The equation of state of the Kondo lattice model on a branched chain with three sites per cell

Spin-½ electrons move on an infinite one-dimensional lattice with sites A, B and C in each cell. Each site i also has a localized spin ½, labelled i′. Each cell's bonds, with the far end's cell offset in brackets, are of three types:
  α: A–B
  β: A–C
  γ: B–B(1)
Coordination numbers are 2 for A, 3 for B, and 1 for C.

  H = −Σ_bonds t T_ij + Σ_sites J_K S_i·S_i′,

with T_ij = Σ_σ (c†_iσ c_jσ + h.c.), n_i = n_i↑ + n_i↓ and S_i the spin at i. Here t = 1 and J_K = 1. Let e(n) be the ground-state energy per site at n electrons per site. What do bounds on it prove about the chemical potential, the charge gap at n = 1 and phase separation?

Bounds are rounded outwards (lower ones down, upper ones up), the lines' intercepts down and trial values Φ up. Percentages come from the printed numbers.

Lower bounds come from Anderson's argument. In a symmetry-averaged state equivalent terms have equal means, so one cell of H − μ Σ n_i has the same mean as any cluster operator h with the same total coefficient for each type of term. That mean is at least the lowest level of h over all particle numbers, or the sum of these if several clusters share h. The coefficients are optimized on the sites A0 B0 C0 (I) and A0 B0 B1 (II), and then on B0 A1 B1 C1 B2, there with T_ij and S_i·S_j allowed on further pairs, in 2 s a point. Sites are named by position, so B1 is site B of cell 1. Upper bounds are from matrix-product states of bond dimension up to 56. The gap between the two is given relative to the energy that the upper bound gains over uncorrelated sites, filled at random so as to minimize just the on-site terms.

At n = 1, with sites numbered from 1 as listed, the coefficients on three sites round to
  h on I = −0.4 T_12 − T_13 + S_1·S_1′ + S_3·S_3′.
  h on II = −0.6 T_12 − T_23 + S_2·S_2′.
With 0, 1, 2, … electrons the lowest levels are about 0.00, −1.62, −2.441, −2.483, −2.441, −1.62, 0.00 on I; 0.00, −1.60, −2.383, −2.383, −2.383, −1.60, 0.00 on II. The proved minima give e ≥ [−2.4831 − 2.3828]/3 ≥ −1.622.

The table's other lower bounds, including all those on 5 sites, come from separate certificates that are not shown. Unless stated otherwise, what follows uses the better lower bound in each row. Each certificate holds at every density, as a line of slope μ below e(n).
n | lower bound, 3 sites | lower bound, 5 sites | upper bound | uncorrelated sites | gap | the better bound's line
1/6 | −0.496 | −0.468 | −0.422 | −0.125 | 15% | −0.088 − 2.282n
1/3 | −0.892 | −0.815 | −0.745 | −0.250 | 14% | −0.282 − 1.601n
1/2 | −1.227 | −1.067 | −0.997 | −0.375 | 11% | −0.351 − 1.433n
2/3 | −1.429 | −1.254 | −1.183 | −0.500 | 10% | −0.748 − 0.759n
5/6 | −1.563 | −1.374 | −1.302 | −0.625 | 11% | −0.785 − 0.707n
1 | −1.622 | −1.438 | −1.377 | −0.750 | 9.7% | −1.438
7/6 | −1.563 | −1.374 | −1.302 | −0.625 | 11% | −2.199 + 0.707n
Exactly, e(0) = 0 and e(2) = 0.

Since e is convex, its slopes on either side of n lie between those of any chords to a lower and a higher density. The best chords give:
  n = 1/6: μ ≥ (−0.468 − 0)/(1/6) ≥ −2.81 and μ ≤ (−0.745 + 0.468)/(1/6) ≤ −1.66
  n = 1/3: μ ≥ (−0.815 + 0.422)/(1/6) ≥ −2.36 and μ ≤ (−1.183 + 0.815)/(1/3) ≤ −1.10
  n = 1/2: μ ≥ (−1.067 + 0.745)/(1/6) ≥ −1.94 and μ ≤ (−1.302 + 1.067)/(1/3) ≤ −0.70
  n = 2/3: μ ≥ (−1.254 + 0.745)/(1/3) ≥ −1.53 and μ ≤ (−1.377 + 1.254)/(1/3) ≤ −0.36
  n = 5/6: μ ≥ (−1.374 + 0.997)/(1/3) ≥ −1.14 and μ ≤ (−1.377 + 1.374)/(1/6) ≤ −0.01
  n = 1: μ ≥ (−1.438 + 1.183)/(1/3) ≥ −0.77 and μ ≤ (−1.302 + 1.438)/(1/6) ≤ 0.82
  n = 7/6: μ ≥ (−1.374 + 1.377)/(1/6) ≥ 0.01 and μ ≤ (0 + 1.374)/(5/6) ≤ 1.65
The charge gap at n = 1, the jump of the slope, is at most 0.82 + 0.77 = 1.59. Chords cannot show that it is positive.

If two densities coexist, e is linear between them. That rules out these pairs, and any that enclose them:
  0 and 1/3: mixed with weights 1/2 and 1/2, they have energy at least −0.408, but e(1/6) ≤ −0.422;
  1/6 and 2/3: mixed with weights 2/3 and 1/3, they have energy at least −0.730, but e(1/3) ≤ −0.745;
  1/3 and 1: mixed with weights 1/2 and 1/2, they have energy at least −1.127, but e(2/3) ≤ −1.183;
  5/6 and 7/6: mixed with weights 1/2 and 1/2, they have energy at least −1.374, but e(1) ≤ −1.377;
  1 and 2: mixed with weights 5/6 and 1/6, they have energy at least −1.199, but e(7/6) ≤ −1.302.

At a given μ the density minimizes e − μn. A line a + sn and a trial value Φ of e − μn then require a + (s − μ)n ≤ Φ.
  At μ = −1.7 the state with n = 1/3 reaches −0.178, so n ≥ (−0.178 + 0.088)/(−2.282 + 1.7) ≥ 0.15 and n ≤ (−0.178 + 0.748)/(−0.759 + 1.7) ≤ 0.61.
  At μ = −1.1 the state with n = 2/3 reaches −0.449, so n ≥ (−0.449 + 0.282)/(−1.601 + 1.1) ≥ 0.33 and n ≤ (−0.449 + 0.785)/(−0.707 + 1.1) ≤ 0.86.
  At μ = −0.5 the state with n = 5/6 reaches −0.885, so n ≥ (−0.885 + 0.351)/(−1.433 + 0.5) ≥ 0.57 and n ≤ (−0.885 + 2.199)/(0.707 + 0.5) ≤ 1.09.
  At μ = 0.1 the state with n = 1 reaches −1.477, so n ≥ (−1.477 + 0.785)/(−0.707 − 0.1) ≥ 0.85 and n ≤ (−1.477 + 2.199)/(0.707 − 0.1) ≤ 1.19.